The Hartree–Fock weight in isodiazene, from energy moments

Isodiazene, H₂NN, is planar (yz), with N–N′ in that order along the twofold axis z. It has N–H = 1.06 Å, N–N′ = 1.21 Å and ∠HNN′ = 125°. Ĥ is the Coulomb Hamiltonian of 10 electrons (6 more are frozen) in 9 orbitals: 4a₁² 1b₂² 5a₁² 1b₁² 2b₂² of Hartree–Fock (RHF) in cc-pVDZ, and the 4 virtual combinations closest to the STO-3G space. Its rounded integrals define a finite-basis problem, not the continuum one. Energies are in mEh, with totals counted from E(RHF) = −109.974 Eh. The Fock levels are 4a₁ −936 (52% on N), 1b₂ −730 (56% on N), 5a₁ −573 (83% on N′), 1b₁ −537 (75% on N), 2b₂ −346 (82% on N′), 2b₁ 255 (75% on N′), 6a₁ 460 (61% on H), 3b₂ 574 (52% on H) and 7a₁ 903 (52% on N′). Percentages are uncertified weights of orbitals on sets of like atoms and, below, of vectors in excitations i → a of the RHF determinant (only the largest are listed).

ψ is the lowest of 1408 ¹A₁ states (in C₂v), with energy E₀. Bound w = |⟨Φ|ψ⟩|², for the RHF determinant Φ, from its Lanczos coefficients a_k (diagonal) and b_k, which encode its energy moments, and a sharp floor under the second level. Bounds are rounded outwards. Widths are taken from the printed bounds; other table entries, intermediate steps and diagnostics use unrounded values.

As exceptions, (V/D)², the share of the variance and the share of the slack come from the printed numbers.

The second ¹A₁ level (89% 2b₂² → 2b₁²), rounded down, is β = 215. A verified Cholesky factorization of Ĥ − β plus a rank-one term proves that only ψ lies below it (this step needs the whole matrix, and is not timed below). So w is Φ's whole weight below 215. These are the heaviest excitations in ψ, each with the norm V and mean energy D of its part of ĤΦ, and the first-order weight (V/D)² (all uncertified):
excitation | coupling V | energy D | (V/D)² | weight in ψ
1b₁² → 2b₁² | 133 | 1040 | 0.016 | 0.013
1b₁ → 2b₁ | 0 | – | 0 | 0.0058
5a₁ 1b₁ → 2b₁ 7a₁ | 148 | 1546 | 0.0092 | 0.0055
1b₁ 2b₂ → 2b₁ 3b₂ | 67 | 1009 | 0.0044 | 0.0049
4a₁ 1b₂ → 6a₁ 3b₂ | 129 | 2104 | 0.0038 | 0.0038

Their V² make up 35% of the variance, b₁² = 418.86². With a₁ = 0, Cantelli's inequality gives w ≥ 215²/(215² + 418.86²) ≈ 0.208. Next, a₂ = 2037.65, so the Ritz values are 1018.825 ∓ √(1018.825² + 418.86²) = −82.74 and 2120.39. As E₀ is below the first, averaging (Ĥ − 2120.39)² in Φ gives w ≤ (418.86² + 2120.39²)/2203.13² ≈ 0.963 (Gauss). For the other side, the pivots of the Lanczos matrix minus β start from d₁ = −215, with d₂ = 2037.65 − 215 + 418.86²/215 = 2638.7. Closing the chain with a* = β + b₂²/d₂ = 215 + 896.09²/2638.7 = 519.3 makes β an eigenvalue, with the levels −168.8, 215 and 2510.7 (Gauss–Radau) and the lowest eigenvector (1, −0.4030, 0.5248). No spectrum with these moments has less weight below β (Chebyshev–Markov–Stieltjes), so w ≥ 1/(1 + 0.4030² + 0.5248²) ≈ 0.695.

Repeating this for 10 steps (8 ms to find a_k and b_k), the lowest levels also enclose E₀ (Lehmann, Ritz). The last column uses the uncertified w = 0.92624:
k | a_k | b_k | d_k | a* | E₀ ≥ | E₀ ≤ | w ≥ | w ≤ | width/(1 − w)
1 | 0 | 419 | −215 | −601 | −816.1 | 0 | 0.208 | 1 | 11
2 | 2038 | 896 | 2639 | 519 | −168.8 | −82.7 | 0.695 | 0.963 | 3.6
3 | 2960 | 1534 | 2440 | 1180 | −115.8 | −93.8 | 0.855 | 0.949 | 1.3
4 | 3281 | 1714 | 2102 | 1613 | −105.7 | −97.7 | 0.898 | 0.940 | 0.57
5 | 3961 | 2103 | 2348 | 2098 | −102.8 | −99.2 | 0.913 | 0.936 | 0.31
6 | 4257 | 2270 | 2158 | 2603 | −101.8 | −100.0 | 0.919 | 0.932 | 0.18
7 | 4914 | 2286 | 2311 | 2477 | −101.38 | −100.56 | 0.9222 | 0.9289 | 0.091
8 | 5168 | 2290 | 2692 | 2163 | −101.15 | −100.77 | 0.9240 | 0.9275 | 0.047
9 | 4527 | 2020 | 2364 | 1941 | −101.04 | −100.87 | 0.9250 | 0.9268 | 0.024
10 | 4663 | 2124 | 2722 | 1872 | −100.974 | −100.906 | 0.92566 | 0.92644 | 0.011

At k = 3, 76% of the slack is in the lower bound, whose spectrum puts 0.11 at 215. The true second level has 1.4×10⁻⁵, and the heaviest excited levels have 0.019 at 324 (54% 1b₁ → 2b₁), 0.0027 at 686 (84% 5a₁² → 2b₁²) and 0.0030 at 994 (33% 1b₂ 1b₁ → 2b₁ 3b₂), uncertified. Lowering β to 57 or −38 would leave w ≥ 0.674 or 0.236. Knowing E₀ = −100.93 would give Eckart's w ≥ 215/315.93 ≈ 0.680, and Gordon's w ≤ 1/(1 + (100.93/418.86)²) ≈ 0.946, and then [0.892, 0.935] at k = 2, [0.916, 0.931] at k = 3 and [0.9224, 0.9281] at k = 4.

Varying N–N′, with new orbitals each time:
N–N′ | b₁ | a₂ | b₂ | β | w ≥ (Cantelli) | w at k = 2 | w later | heaviest excitation
1.10 Å | 428 | 2165 | 959 | 308 | 0.340 | [0.775, 0.965] | [0.9336, 0.9368] at k = 7 | 1.2% 1b₁² → 2b₁²
1.21 Å | 419 | 2038 | 896 | 215 | 0.208 | [0.695, 0.963] | [0.9240, 0.9275] at k = 8 | 1.3% 1b₁² → 2b₁²
1.30 Å | 412 | 1946 | 859 | 157 | 0.126 | [0.613, 0.961] | [0.9142, 0.9176] at k = 9 | 1.4% 1b₁² → 2b₁²
1.50 Å | 400 | 1759 | 815 | 64 | 0.024 | [0.384, 0.956] | [0.8771, 0.8805] at k = 11 | 2.6% 1b₁ → 2b₁

So w falls at each step from 1.10 Å to 1.50 Å.